The best order of 6 unequal screened charges in a linear harmonic trap

6 classical particles move on the x axis: 3 of kind A (charge q = 1, trap energy 1.5x²), 2 of kind B (charge q = 2, trap energy 0.5x²) and 1 of kind C (charge q = 4, trap energy 2x²). A pair at distance r adds qq′ exp(−r)/r. Find the order in the ground state, and enclose its energy E₀.

Bounds, including the cost of other orders, are rounded outwards (lower ones down, upper ones up), and the closest rival's energy down and its slack up. Percentages come from the printed bounds.

Clusters first. Write each trap energy as kx²/2. The k total 15, so Lagrange's identity bounds the trap energy below by Σ_pairs kk′r²/30, and each pair can be minimized alone.
pair | number | energy | best r | minimum
AA | 3 | (3/10)r² + exp(−r)/r | 1.06 | 0.6639
AB | 6 | (1/10)r² + 2 exp(−r)/r | 1.702 | 0.5039
AC | 3 | (2/5)r² + 4 exp(−r)/r | 1.428 | 1.4873
BB | 1 | (1/30)r² + 4 exp(−r)/r | 2.552 | 0.3392
BC | 2 | (2/15)r² + 8 exp(−r)/r | 2.2 | 1.0483
So E₀ ≥ 11.91. The sum of a triple's three such pair energies has the minimum (certified as below) AAA 2.401 (×1), AAB 1.858 (×6), AAC 4.187 (×3), BAB 1.407 (×3), BAC 3.230 (×6), BCB 2.700 (×1). Each pair lies in 4 triples, and dividing the total by 4 gives E₀ ≥ 13.10. The 15 clusters of 4, divided by 6, give 14.26. The 6 clusters of 5, divided by 4, give 15.42.

In a fixed order each pair energy is convex in x′ − x, so it lies above its tangent at trial positions, a constant force qq′ e⁻ʳ(1 + r)/r². The particles then decouple. With G the net force on one from the others, minimizing kx²/2 − Gx gives E ≥ E_trial − Σ (kx − G)²/(2k) for that whole order. Take BAAACB at −2.05, −0.98, −0.45, 0.06, 0.94, 2.39. For each later particle, a row gives the distance, the pair energy and the force on that particle.
B₁ | 1.07, 0.641, 1.24 | 1.6, 0.252, 0.41 | 2.11, 0.115, 0.169 | 2.99, 0.135, 0.18 | 4.44, 0.011, 0.013
A₂ | 0.53, 1.111, 3.206 | 1.04, 0.34, 0.667 | 1.92, 0.305, 0.465 | 3.37, 0.02, 0.026
A₃ | 0.51, 1.177, 3.486 | 1.39, 0.717, 1.232 | 2.84, 0.041, 0.056
A₄ | 0.88, 1.885, 4.028 | 2.33, 0.084, 0.119
C₅ | 1.45, 1.294, 2.187
particle | G | kx | slack
B₁ | −2.012 | −2.05 | 0.00072
A₂ | −3.124 | −2.94 | 0.0056
A₃ | −1.158 | −1.35 | 0.0061
A₄ | 0.175 | 0.18 | 4.2×10⁻⁶
C₅ | 3.718 | 3.76 | 0.00022
B₆ | 2.401 | 2.39 | 6.1×10⁻⁵
The rows' pair energies sum to 1.154 + 1.776 + 1.935 + 1.969 + 1.294, and the trap adds 8.474. The minimum for BAAACB is therefore in [16.589, 16.603].

trial for BAAACB | lower | upper | gap/E₀
equal spacing 0.9 from −2.25, matched to the equilibrium | −13 | 21 | 205%
equilibrium rounded to 0.1 | 15.73 | 16.70 | 5.8%
equilibrium rounded to 0.01 | 16.589 | 16.603 | 0.084%
equilibrium rounded to 0.001 | 16.601531 | 16.601552 | 0.00013%
Measured from the final upper bound, the cluster bounds leave 28%, 21%, 14% and 7.1%.

The closest rival, BBAAAC, taken at −2.59, −1.46, −0.65, −0.13, 0.37, 1.31, has the unbalanced forces 0.013, −0.053, 0.153, −0.228, 0.117, 0.038, so it can't go below its energy less its slack, 17.324 − 0.017 = 17.307. Certifying all 30 orders (up to reflection) at their equilibria, in interval arithmetic, took 0.05 s. The table has the lowest 14 and the highest two.
rank | order | spacings | E, at least
1 | BAAACB | 1.06, 0.54, 0.51, 0.88, 1.45 | 16.601550
2 | BBAAAC | 1.13, 0.82, 0.51, 0.51, 0.94 | 17.323
3 | BAACAB | 1.06, 0.54, 0.82, 0.85, 1.08 | 17.67
4 | ACAABB | 0.87, 0.83, 0.52, 0.82, 1.12 | 19.22
5 | BABAAC | 1.04, 0.62, 0.64, 0.50, 0.93 | 19.44
6 | AAACBB | 0.56, 0.51, 0.83, 1.19, 1.10 | 19.53
7 | BAAABC | 1.05, 0.53, 0.48, 0.64, 1.04 | 19.72
8 | AACABB | 0.57, 0.81, 0.83, 0.83, 1.11 | 19.87
9 | ABAACB | 0.63, 0.69, 0.50, 0.87, 1.44 | 19.95
10 | BAABAC | 1.04, 0.52, 0.60, 0.62, 0.92 | 20.12
11 | ABACAB | 0.62, 0.70, 0.81, 0.83, 1.07 | 21.22
12 | AABACB | 0.54, 0.59, 0.62, 0.86, 1.43 | 21.30
13 | ACABAB | 0.85, 0.83, 0.65, 0.61, 1.03 | 21.51
14 | ABCAAB | 0.61, 1.03, 0.80, 0.53, 1.06 | 21.51
29 | AABCBA | 0.52, 0.56, 0.94, 1.00, 0.59 | 26.94
30 | AABBCA | 0.51, 0.55, 0.73, 0.93, 0.81 | 28.05
The first equilibrium's energy is at most 16.601551. So 16.601550 ≤ E₀ ≤ 16.601551, and the ground state is BAAACB. Any inequivalent order costs at least 0.72 more, about 4.3% of E₀.